Delsarte–Yudin bounds for 4 particles on the sphere S² with the attractive–repulsive power law r³ − 2r²

N = 4 classical particles lie on the unit sphere in ℝ³, and r is the chord between two. The energy E sums r³ − 2r² over all 6 pairs, and E₀ is its minimum. Particles may coincide.

Bounds, including those on the energy's second difference in N, are rounded outwards (lower ones down, upper ones up). Gaps and the slack on the trial come from the printed bounds.

Write r³ − 2r² as f(t), with t = x·y = 1 − r²/2. The zonal polynomials of S² are P₁ = t, P₂ = (3t² − 1)/2, P₃ = (5t³ − 3t)/2, P₄ = (35t⁴ − 30t² + 3)/8, P₅ = (63t⁵ − 70t³ + 15t)/8, … By the addition theorem, each structure factor S_k = 1 + (1/2) Σ_pairs P_k(t) is a sum of squares. For h = Σ c_k P_k,
E = 8 c₀ − 2 h(1) + Σ_pairs (f − h) + 2 Σ_(k≥1) c_k S_k,
so E₀ ≥ 8 c₀ − 2 h(1) if h ≤ f and c₁, c₂, … ≥ 0. Numerically f = −0.800 − 0.114 P₁ + 0.762 P₂ + 0.0970 P₃ + 0.0288 P₄ + 0.0117 P₅ + 0.00570 P₆ + … The negative P₁ term rules out h = f.

Linear programs find h, and interval arithmetic proves h ≤ f. The dual optimum (uncertified) gives a particle w partners at each contact point t, and its first negative S_k shows the least degree worth trying next.
degree | t (w) with w ≥ 0.01 | f(t) | lower bound | next S_k ≤ −0.002 (k ≤ 30) | seconds
1 | 0.111 (3) | −1.185 | −7.112 | S₂ = −0.44 | 0.04
2 | 0.333 (3) | −1.127 | −6.763 | S₃ = −0.22 | 0.04
3 | 0.213 (2.1), 0.523 (0.86) | −1.173, −0.976 | −6.700 | – | 0.04

The best of 300 descents has, numerically, the point group C4v and the same distances around every particle. Its pairs lie at t = −0.220 (×2), 0.390 (×4), where f = −1.069, −1.092 (at the unrounded t). Its S_k start 1.6, 0.029, 0.43, 1.0, 1.2, 1.5. Its verified energy gives −6.700 ≤ E₀ ≤ −6.507. Random positions average −4.800, so the correlation energy (the amount that the upper bound saves) is 1.707. Relative to the correlation energy, the gap is 35% at degree 1, 15% at 2 and 11% at 3.

A short certificate is exactly
h = −0.861 + 0.63 P₂ + 0.14 P₃,
with h ≤ f proved on 10 subintervals. It has h(1) = −0.091 against f(1) = 0, so E₀ ≥ −6.706. Its slack on the trial is 0.199. From unrounded values, the S_k supply 78.8% of that, including S₂ (18.3%) and S₃ (60.5%). The table shares out the rest, assigning the trial's pairs to the nearest local minimum of f − h.
t | P₂, P₃ | f | h | pairs | share of slack
0.428 | −0.225, −0.446 | −1.064 | −1.065 | 6 | 21.2%

The same h gives E₀ ≥ −0.4305N² + 0.0455N for every N.
N | lower | upper
3 | −3.738 | −3.555
4 | −6.706 | −6.507
5 | −10.535 | −10.264
6 | −15.225 | −14.875
With the best bounds for 4, this puts E₀(5) − 2E₀(4) + E₀(3) between −1.26 and −0.41.